Covering a molecule with small reduced density matrices: 7 electrons in 6 orbitals of the cyanomethyl radical with its C1–C2–N angle at 80°

The cyanomethyl radical (C₂H₂N, SMILES [CH2]C#N, with its heavy atoms numbered from the left), with its C1–C2–N angle set to 80°. It lies in the xy plane. Bond lengths in Å: C2–N 1.16. We keep 7 electrons in 6 atom-centred combinations of ROHF/6-31G orbitals of the doublet, and freeze the other 14. They are 1 = sp(N), 2 = pz(C2), 3 = pz(N), 4 = sp(C2), 5 = pz(C1), 6 = p(N).

H = Σ h_pq E_pq + ½ Σ (pq|rs)(E_pq E_rs − δ_qr E_ps), where E_pq = a_p†a_q + b_p†b_q, and a and b annihilate up and down electrons. Our bounds are for this finite model, defined by these rounded integrals, with h_pq = h_qp, (pq|rs) = (qp|rs) = (rs|pq) and all others zero. Repulsion integrals under 2 were replaced by their mean field. All energies are in millihartree.
h11 = −3351, h22 = −2670, h33 = −3211, h44 = −2637, h55 = −2145, h66 = −3063, h14 = 37, h16 = 55, h23 = −153, h25 = −125, h35 = −66, h46 = −77
(11|11) = 778, (11|22) = 317, (11|33) = 665, (11|44) = 274, (11|55) = 265, (11|66) = 625, (22|22) = 658, (22|33) = 369, (22|44) = 572, (22|55) = 321, (22|66) = 383, (33|33) = 737, (33|44) = 311, (33|55) = 283, (33|66) = 627, (44|44) = 656, (44|55) = 280, (44|66) = 334, (55|55) = 596, (55|66) = 341, (66|66) = 671
(12|12) = 3, (13|13) = 98, (16|16) = 84, (23|23) = 5, (24|24) = 82, (25|25) = 4, (26|26) = 5, (34|34) = 2, (36|36) = 33, (46|46) = 7, (56|56) = 8
(11|14) = −2, (11|16) = −2, (11|23) = −16, (11|35) = 4, (11|46) = −13, (22|14) = −4, (22|16) = −4, (22|23) = −5, (22|25) = −4, (22|35) = 3, (22|46) = −3, (33|14) = −5, (33|16) = −5, (33|23) = −8, (33|35) = 5, (33|46) = −9, (44|16) = 3, (44|23) = −10, (44|25) = −8, (44|46) = −12, (55|14) = 2, (55|16) = −35, (55|25) = −2, (55|35) = 4, (55|46) = 2, (66|14) = −3, (66|16) = −17, (66|23) = −10, (66|35) = 6, (66|46) = −8
(12|13) = −9, (12|24) = −8, (13|24) = 9, (13|26) = 2, (13|34) = −7, (13|36) = −7, (14|16) = −4, (16|35) = −4, (16|46) = −6, (24|26) = 7, (24|34) = −7, (24|45) = −4, (24|56) = 4, (25|46) = 2, (26|36) = −2, (26|56) = 2

We want to raise a lower bound on the energy E of the lowest doublet by treating small clusters of orbitals exactly. Which clusters should they be, and how much does it matter that they agree where they overlap? The variational 2-RDM (two-electron reduced density matrix) lower bound, or bootstrap, is a semidefinite program. Its unknowns are the one- and two-body moments (expectation values), and it minimizes ⟨H⟩ under conditions that the true state meets. The moments that it finds, the minimizer, need not be those of any state. They can be taken real, and averaged over spin rotations and the changes of orbitals' signs that leave H unchanged. For an open shell, averaging over rotations makes the program smaller but the bound weaker. We start with the sum rules ⟨N⟩ = 7, ⟨E_pq N⟩ = 7⟨E_pq⟩ and ⟨S²⟩ = ¾, and with ⟨O†O⟩ ≥ 0 for every O that removes two electrons (the P condition), adds two (Q) or moves one (G). At each step we try several further conditions, and keep the cheapest that gains at least three quarters as much as the best.

For orbital 1, say, α1 = a1†a1, β1 = b1†b1, α1′ = 1 − α1, n1 = E11, m1 = 2 − n1, q1 = n1 − 1, S1 is its spin, and z1 and s1 project on zero and single occupation. A configuration lists the number of electrons in each orbital. The upper bound comes from a trial state, here the lowest doublet eigenvector, at −12383.999. Its main configurations, with their weights rounded down, are 211210 32.2%, 202210 24.1%, 211111 18.2%, 201220 5.2%, 202111 4.9%, 220111 3.2%. Numbers are computed in floating point unless they are called proved. Proved bounds are rounded outwards. Unproved energies and gains can be off by 1 in their last digit, as we round them so that they add up. Working uses the printed numbers, an expectation value given without working uses the unrounded moments, and a 0 may be a small number rounded.

Step 1. P, Q and G give −12398.685, which leaves a gap of 14.686. We show a few of the moments, rounded, in units of 10⁻⁴. We mostly pick ones that differ a lot from the trial state's, or that a test below depends on.
moment | meaning | trial state | minimizer
z1 | sp(N) empty | 53 | 86
q2q5 | excess electrons in pz(C2) times excess electrons in pz(C1) | −939 | −1015
S1·S3 | spin correlation of sp(N) and pz(N) | 1 | 12
S2·S5 | spin correlation of pz(C2) and pz(C1) | −1334 | −2122
S3·S5 | spin correlation of pz(N) and pz(C1) | 963 | 1198
E52 | an electron from pz(C2) to pz(C1) | 4112 | 4569
E24² | a pair from sp(C2) to pz(C2) | −706 | −1016
Against the trial state, the minimizer changes the terms of H that move no electrons by −8.33. Among the others, it saves most on moving an electron from pz(C2) to pz(C1) (−12.64).

Erdahl's T1 condition is ⟨O†O + OO†⟩ ≥ 0 for any sum O of products of three annihilators. The three-body terms cancel. T2 is like T1, but for products of a creator followed by two annihilators. The negative eigenvalues of the whole T1 matrix, over spin orbitals, add up to −3140 in those units, with most weight on products of the orbitals 235 (16%), 456 (7%), 256 (6%) and 345 (5%). Those of T2 add up to −15224, led by 2†23 (5%), 2†25 (4%), 3†23 (3%) and 5†23 (3%).

To find the numbered tests, we scan thousands of simple inequalities at the minimizer, and pick a few that it breaks, favouring short ones with a large estimated gain.

(1) The spin of pz(N) can couple to sp(N) only while that holds one electron, and S1·S3 is −¾ in a singlet and ¼ in a triplet. So S1·S3 ≤ ¼ s1.
⟨¼ s1 − S1·S3⟩ = ¼(12) − 12 = −9, which is impossible. The trial state gives 1.6.

(2) X = α2 + α3 + α5 − 1 takes integer values, so X(X − 1) ≥ 0.
⟨½X(X − 1)⟩ = ⟨1 − α2 − α3 − α5 + α2α3 + α2α5 + α3α5⟩ = 10000 − 3686 − 6169 − 5201 + 441 + 983 + 3519 = −113, which is impossible. The trial state gives 34.

We can ask that a few orbitals have a positive reduced density matrix, with only the electron numbers and spins that the other orbitals can complete. Its higher moments are new unknowns, shared with any other condition on those orbitals.
A condition's cost is its number of Lagrange multipliers: one for an equation or inequality, and r(r + 1)/2 for each spin block with r rows, which makes 2034 for P, Q and G. Its least eigenvalue is that of its matrix at the current minimizer, in the moments' units, with a row for each distinct product of operators. Its gain is the rise in the bound when we add it and solve again. A density matrix has a row for each allowed state. Higher moments are chosen to make the least eigenvalue as large as possible, even where kept conditions share them.
We rank the small sets of orbitals by an estimate of their gain, and try the leading ones and a few others.
condition | cost | least eigenvalue | gain
density matrix of {1,3} | 15 | −4.5 | 0.089
density matrix of {1,4,6} | 104 | −3.4 | 0.501
density matrix of {2,3,5} | 104 | −15 | 4.553
density matrix of {2,4,6} | 104 | −5.6 | 1.056
density matrix of {4,5,6} | 104 | −11 | 0.551
We keep the density matrix of {2,3,5}, and the gap falls to 10.133.

T2′ extends T2 by letting each of its two squares add its own single annihilators, on any of the same orbitals, to O. Braces limit O to some orbitals. Doublet or quartet limits O to that spin. Three-positivity is ⟨O†O⟩ ≥ 0 for every O with terms of degree one and three, with the three-body moments as new unknowns.
How much of that density matrix was needed? Each of these follows from it, and is tried in its place.
condition | cost | least eigenvalue | gain | part of its gain
T1 on {2,3,5} | 37 | −114 | 1.769 | 39%
quartet T2 on {2,3,5} | 45 | −226 | 2.740 | 60%
density matrices of {2,3}, {2,5} and {3,5} | 45 | −3.5 | 0.127 | 3%
T2′ on {2,3,5} | 606 | −226 | 3.471 | 76%
T1 on {2,3,5} plus T2′ on {2,3,5} | 643 | – | 3.517 | 77%
three-positivity on {2,3,5} | 1094 | −180 | 4.476 | 98%

Step 2.
moment | meaning | trial state | minimizer
S2·S5 | spin correlation of pz(C2) and pz(C1) | −1334 | −1627
S4·S6 | spin correlation of sp(C2) and p(N) | −2240 | −2414
S5·S6 | spin correlation of pz(C1) and p(N) | 135 | 301
E52 | an electron from pz(C2) to pz(C1) | 4112 | 4319
E64m4 | an electron from sp(C2) to p(N), times holes in sp(C2) | 705 | 611

(3) This tests the amplitude for moving an electron from sp(C2) to p(N) with the T2 operators u = b4†a4a6, v = b6†a4a6 and w = b3†a3a4, writing (u,v) for ⟨u†v + vu†⟩.
(u,u) = ⟨α4β4′α6 + α4′β4α6′⟩ = ⟨α4′ − α4′β4′ − α4′α6 + β4′α6⟩ = 1743 − 117 − 1723 + 114 = 17
(v,v) = ⟨α4α6β6′ + α4′α6′β6⟩ = ⟨α6 − α4′α6 + α4′β6 − α6β6⟩ = 1777 − 1723 + 114 − 147 = 21
(w,w) = ⟨α3β3′α4 + α3′β3α4′⟩ = ⟨α3 − α3β3 − α3α4′ + β3α4′⟩ = 6178 − 3043 − 998 + 763 = 2900
(u,v) = ⟨b6†b4α4′ − b6†b4α6⟩ = 305 − 316 = −11
(u,w) = ⟨a6†b3†b4a3⟩ = −177
(v,w) = ⟨a3†b6†b3a6⟩ = −225
For O = 7u + 7v + w, (O,O) = 49(17) + 49(21) + 2900 + 98(−11) + 14(−177) + 14(−225) = −1944, which is impossible. The trial state gives 1733.

An independent density matrix keeps its higher moments to itself, which matters only if it has two or more orbitals in common with another.
condition | cost | least eigenvalue | gain if independent | gain
density matrix of {1,4,6} | 104 | −3.2 | – | 0.543
density matrix of {2,4,5} | 104 | −0.30 | 0.011 | 0.052
density matrix of {2,4,6} | 104 | −3.8 | – | 1.063
density matrix of {3,4,6} | 104 | −4.5 | – | 0.514
density matrix of {4,5,6} | 104 | −5.3 | – | 0.096
We keep the density matrix of {2,4,6}, and the gap falls to 9.070.

Step 3.
moment | meaning | trial state | minimizer
S3·S4 | spin correlation of pz(N) and sp(C2) | −237 | −438
S3·S6 | spin correlation of pz(N) and p(N) | 205 | 363
S5·S6 | spin correlation of pz(C1) and p(N) | 135 | 299
E52 | an electron from pz(C2) to pz(C1) | 4112 | 4291
E61² | a pair from sp(N) to p(N) | −1112 | −1308

The negative eigenvalues of T1 add up to −1551, led by 136 (13%), 245 (5%), 456 (5%) and 134 (5%). Those of T2 add up to −7848, led by 4†16 (3%), 3†24 (2%), 4†46 (2%) and 2†36 (2%).

condition | cost | least eigenvalue | gain if independent | gain
density matrix of {1,3,6} | 104 | −1.5 | – | 0.398
density matrix of {1,4,6} | 104 | −3.6 | 0.451 | 0.627
density matrix of {1,5,6} | 104 | −1.3 | – | 0.269
density matrix of {3,4,6} | 104 | −1.7 | 0.114 | 0.194
We keep the density matrix of {1,4,6}, and the gap falls to 8.443.

In one more step we solve with 4 conditions, but the one that we would keep narrows the gap by only 5%. We stop without it.

These three additions cost 312. Leaving out each addition in turn would lose 4.348, 1.147 and 0.627. For comparison, P, Q and G would leave 6.476 with the density matrices of all triples at a cost of 2080, or 6.366 with all of T1 at a cost of 2695, or 0.931 with all of T2′ at a cost of 30201.

For the member of the multiplet with Sz = S, which S₊ annihilates, instead of the average over rotations, P, Q and G alone would cost 5772 and leave an energy gap of 7.100.

For the conditions that we kept, the Lagrange multipliers write H as a constant plus terms with nonnegative expectation values (a sum-of-squares certificate, too long to print). Rounding them and the trial state, checking in exact arithmetic and rounding the result outwards proves −12392.442 ≤ E ≤ −12383.998.
Evaluating the certificate in the trial state shows where the remaining gap is, rounded so as to add up: 0.441 in P, 1.356 in Q, 4.853 in G, 0.998 in the density matrix of {2,3,5}, 0.542 in the density matrix of {2,4,6} and 0.253 in the density matrix of {1,4,6}.